Sturmian bounds for H₁₀⁹⁺ as a piece of the honeycomb lattice

Nuclei 1–10, each of charge 1, are fixed in the xy plane at (0,2), (2,0), (2,2), (3,1), (3,3), (5,1), (5,3), (6,0), (6,2) and (8,2), with x in units of 0.25 and y in units of 0.25√3. An electron in ℝ³, at distances r₁, …, r₁₀ from them, has H = −½Δ − 1/r₁ − … − 1/r₁₀ in atomic units. We enclose its ground energy E.

Bounds are rounded outwards (lower ones down, upper ones up), and the ratios Mv/v up for E's lower bound and down for its upper one. Gaps and percentages of −E come from the printed bounds.

The point group C₂v makes the sites within {1,10}, {2,8}, {3,9}, {4,6} and {5,7} equivalent. The table gives the distances Rᵢⱼ, the potential of the other charges Zⱼ, and ⟨H⟩ (rounded up) in each nucleus's own 1s orbital. Distances, overlaps and matrices are shown rounded, but used unrounded.
site | to 1,10 | to 2,8 | to 3,9 | to 4,6 | to 5,7 | Σ Zⱼ/Rᵢⱼ | 1s energy
1 | 2 | 1, 1.73 | 0.5, 1.5 | 0.866, 1.32 | 0.866, 1.32 | 8.57 | −6.51
2 | 1, 1.73 | 1 | 0.866, 1.32 | 0.5, 0.866 | 1.32, 1.5 | 9.07 | −6.77
3 | 0.5, 1.5 | 0.866, 1.32 | 1 | 0.5, 0.866 | 0.5, 0.866 | 11.9 | −7.45
4 | 0.866, 1.32 | 0.5, 0.866 | 0.5, 0.866 | 0.5 | 0.866, 1 | 12.4 | −7.64
5 | 0.866, 1.32 | 1.32, 1.5 | 0.5, 0.866 | 0.866, 1 | 0.5 | 10.6 | −7.18
Site 4 gives E ≤ −7.64, and merging all 10 units of charge gives E ≥ −50.

In the inner product of −½Δ + k²/2, k/rᵢ = Σₙ Pᵢₙ/n, where Pᵢₙ projects on the n² Sturmians of shell n about site i (hydrogen orbitals, all with exponent k). So H ≥ −k²/2 exactly when K = Σ ZᵢPᵢₙ/n is at most k (Birman–Schwinger). Past shell N, replacing 1/n by 1/(N+1) raises K and gives a lower bound on E, while replacing it by 0 gives an upper bound. As Σₙ Pᵢₙ = 1, either leaves a finite matrix.

For N = 1, K ≤ 5 + ½Σ ZᵢPᵢ₁, and that sum's nonzero eigenvalues are those of Mᵢⱼ = S(Rᵢⱼ)Zⱼ, with the overlap S(R) = (1+kR)e^(−kR). For a positive v, the top one lies between the least and greatest (Mv)ᵢ/vᵢ (Collatz–Wielandt). At k = 5.9, S(0.5) = 0.207, S(0.866) = 0.037, S(1) = 0.019, S(1.32) = 0.0036, S(1.5) = 0.0014 and the rest are under 0.0005. Here are M, with its columns summed over equivalent sites, and a v:
M | 1,10 | 2,8 | 3,9 | 4,6 | 5,7 | v | Mv/v
1 | 1.000 | 0.019 | 0.208 | 0.040 | 0.040 | 1 | 1.309
2 | 0.019 | 1.019 | 0.040 | 0.244 | 0.005 | 1 | 1.328
3 | 0.208 | 0.040 | 1.019 | 0.244 | 0.244 | 1 | 1.755
4 | 0.040 | 0.244 | 0.244 | 1.207 | 0.056 | 1 | 1.791
5 | 0.040 | 0.005 | 0.244 | 0.056 | 1.207 | 1 | 1.552
So K ≤ 5 + 1.791/2 ≤ 5.9, and E ≥ −17.405.
For the upper bound, K ≥ Σ ZᵢPᵢ₁. At k = 3.15, S(0.5) = 0.533, S(0.866) = 0.244, S(1) = 0.178, S(1.32) = 0.080, S(1.5) = 0.051, S(1.73) = 0.028 and S(2) = 0.013. Here are M, with its columns summed over equivalent sites, and a v:
M | 1,10 | 2,8 | 3,9 | 4,6 | 5,7 | v | Mv/v
1 | 1.013 | 0.205 | 0.584 | 0.324 | 0.324 | 5 | 3.188
2 | 0.205 | 1.178 | 0.324 | 0.777 | 0.131 | 5 | 3.482
3 | 0.584 | 0.324 | 1.178 | 0.777 | 0.777 | 8 | 3.298
4 | 0.324 | 0.777 | 0.777 | 1.533 | 0.421 | 9 | 3.162
5 | 0.324 | 0.131 | 0.777 | 0.421 | 1.533 | 7 | 3.287
So K reaches 3.162 ≥ 3.15, and E ≤ −4.96125.

More shells, with k tuned, give these bounds in interval arithmetic. Only functions invariant under C₂v are needed, as the ground state is positive.
N | functions | tail 10/(N+1) | lower | upper | gap/(−E) | time
1 | 5 | 5 | −17.0 | −5.1 | 103% | 20 ms
2 | 20 | 10/3 | −12.5 | −8.3 | 36% | 20 ms
3 | 50 | 5/2 | −11.8 | −10.4 | 12% | 20 ms
4 | 100 | 2 | −11.61 | −11.26 | 3.0% | 30 ms
6 | 280 | 10/7 | −11.570 | −11.521 | 0.42% | 60 ms
8 | 600 | 10/9 | −11.563 | −11.546 | 0.15% | 0.3 s
12 | 1820 | 10/13 | −11.5594 | −11.5548 | 0.040% | 2.9 s
From N = 8 to 12 the gap falls like N^−3.2. The upper bound passes site 4's −7.64 by N = 2. An uncertified Ritz calculation in 466 Gaussians gives −11.5573.

A cut only misprices the weight beyond it. Here, uncertified, are the N = 12 trial state's weights ⟨Pᵢₙ⟩ in percent, the Gaussians' ⟨1/rᵢ⟩ = −∂E/∂Zᵢ, and the same derivative of the N = 2 lower bound.
site | n=1 | 2 | 3 | 4 | 5 | n>5 | ⟨1/rᵢ⟩ | at N=2
1 | 4.0 | 17.8 | 33.5 | 27.9 | 11.2 | 5.6 | 1.03 | 1.38
2 | 6.7 | 25.2 | 37.4 | 22.0 | 5.7 | 3.0 | 1.17 | 1.45
3 | 25.2 | 39.4 | 26.0 | 7.0 | 1.4 | 1.0 | 1.68 | 1.98
4 | 35.2 | 42.1 | 18.5 | 2.9 | 0.7 | 0.6 | 1.91 | 2.16
5 | 15.8 | 36.4 | 32.8 | 11.6 | 2.0 | 1.4 | 1.46 | 1.75
So ⟨−½Δ⟩ ≈ −11.56 + 2×1.03 + 2×1.17 + 2×1.68 + 2×1.91 + 2×1.46 ≈ 2.9. Cutting only some sites from 8 shells to 2 drops the lower bound from −11.57 to −11.88 for {1,10} (2.7% of −E), −11.78 for {2,8} (1.8%), −11.67 for {5,7} (0.87%), −11.63 for {3,9} (0.52%) and −11.60 for {4,6} (0.26%).

Taking one nucleus away, with the others fixed, releases its repulsion less the rise in E:
removed | N | new E | repulsion lost | net energy released
1 | 10 | [−10.5956, −10.5890] | [8.5652, 8.5653] | [7.594, 7.607]
2 | 8 | [−10.470, −10.455] | [9.0652, 9.0653] | [7.960, 7.981]
3 | 8 | [−10.068, −10.052] | [11.8866, 11.8867] | [10.379, 10.400]
4 | 8 | [−9.855, −9.838] | [12.3747, 12.3748] | [10.653, 10.675]
5 | 8 | [−10.232, −10.216] | [10.6426, 10.6427] | [9.299, 9.320]
Losing nucleus 4 provably releases most among these.